12 repelling beads joined by 15 springs

Classical beads a to l move in a plane. Each of the springs ab, bc, bi, cd, ck, de, df, fg, fl, gh, gi, ij, jk, jl, kl has the energy r²/2, and each of the 66 pairs of beads adds −ln r, r being their distance. Springs can cross. Enclose the lowest energy E₀.

Bounds are rounded outwards (lower ones down, upper ones up), the best c down, and energies in other dimensions up. Unless stated otherwise, gaps come from the printed bounds, and shares of the gap are rounded so that they add up.

For any w > 0, −ln r ≥ m(w) − wr²/2 with m = (1 + ln w)/2, and equality at w = 1/r². Giving each pair a weight w leaves Σ m(w) plus a quadratic form in the positions, with the matrix Ω = L − L(w), where L is the springs' graph Laplacian and L(w) that of the weights. So Ω ⪰ 0 proves E₀ ≥ Σ m(w).

Equal weights. The degrees are 1, 3, 3, 3, 1, 3, 3, 1, 3, 3, 3, 3, and det(λ − L) = λ(λ − 2)³(λ² − 6λ + 4)(λ³ − 9λ² + 22λ − 9)². Its lowest nonzero root, 0.5091, must cover the eigenvalue 12w of L(w), so w = 0.04242 (rounded down) and E₀ ≥ −71.29.

Paths. There are 15, 24, 18, 9 pairs at graph distances D = 1, 2, 3, 4. Try w = c/D². By Cauchy–Schwarz a pair's r² is at most D times the sum of r² along a shortest path, so it loads each spring there by c/D, shared equally among such paths. The loads, divided by c, are
bc bi cd df fg gi: 1 + 4/2 + 5/3 + 3/4 = 5.4167
ab de gh: 1 + 2/2 + 4/3 + 4/4 = 4.3333
ck fl ij: 1 + 4/2 + 3/3 + 1/4 = 4.25
jk jl kl: 1 + 2/2 + 1/3 + 1/4 = 2.5833
Loads up to 1 keep Ω ⪰ 0, so c ≈ 0.1846. The unrounded c gives m ≈ −0.3447, −1.0379, −1.4434, −1.7310 and E₀ ≥ −71.65. Testing Ω directly allows c = 0.2656, for −59.64.

Free weights. E is convex in the Gram matrix of the beads, so its minimum in 11 dimensions is easy to find, and its unrounded distances give the best w, here rounded down.
pairs | D | r | w | m | r in 2D
ab de gh | 1 | 2.080 | 0.231 | −0.2327 | 2.08
bc bi cd df fg gi | 1 | 2.429 | 0.169 | −0.3889 | 2.65
ck fl ij | 1 | 1.962 | 0.259 | −0.1755 | 1.28
jk jl kl | 1 | 1.423 | 0.493 | 0.1464 | 1.38
ac ai ce ef fh hi | 2 | 4.253 | 0.0552 | −0.9484 | 4.42
bd bg dg | 2 | 4.608 | 0.047 | −1.0288 | 5.18
bj bk dk dl gj gl | 2 | 3.338 | 0.0897 | −0.7056 | 2.68
cf ci fi | 2 | 3.048 | 0.107 | −0.6175 | 3.61
cj cl fj fk ik il | 2 | 2.861 | 0.122 | −0.5519 | 2.58
ad ag be bh dh eg | 3 | 6.428 | 0.0242 | −1.3607 | 7.06
aj ak ek el hj hl | 3 | 5.238 | 0.0364 | −1.1566 | 4.72
bf cg di | 3 | 4.466 | 0.0501 | −0.9969 | 5.07
bl dj gk | 3 | 4.207 | 0.0565 | −0.9368 | 3.79
ae ah eh | 4 | 8.029 | 0.0155 | −1.5835 | 8.78
af ch ei | 4 | 6.524 | 0.0234 | −1.3775 | 7.16
al ej hk | 4 | 6.234 | 0.0257 | −1.3306 | 5.87
Ω has the diagonal 0.457, 2.003, 1.761, 2.003, 0.457, 1.761, 2.003, 0.457, 1.761, 1.177, 1.177, 1.177, and exact elimination finds only the positive pivots 0.457, 0.709, 0.986, 1.43, 0.103, 0.432, 1.10, 0.06, 0.006, 0.03, 0.02. So E₀ ≥ −55.08. Weights of 14 digits (0.01 s) give −55.02, and with the best of 150 descents in 2D,
−55.02 ≤ E₀ ≤ −53.71.

Relative to the spring energy, which the virial theorem fixes at 33, the gap is 53% with equal weights, 54% with paths, 18% with the best c and 4.0% with free weights. The relaxed optimum spans 3 dimensions (numerically), with Σx² = 48.5, 48.5, 15.1 along its principal axes. The trial has Σx² = 59.5, 59.5. Of the gap, from unrounded values, 8.6% is the quadratic form Ω, and the tangents lose 91.4%, led by the rows of ck (31.7%), bj (19.3%) and cf (7.4%). The best energies found in 1D (−31.00) and in 3D (−55.01) obey the same bound.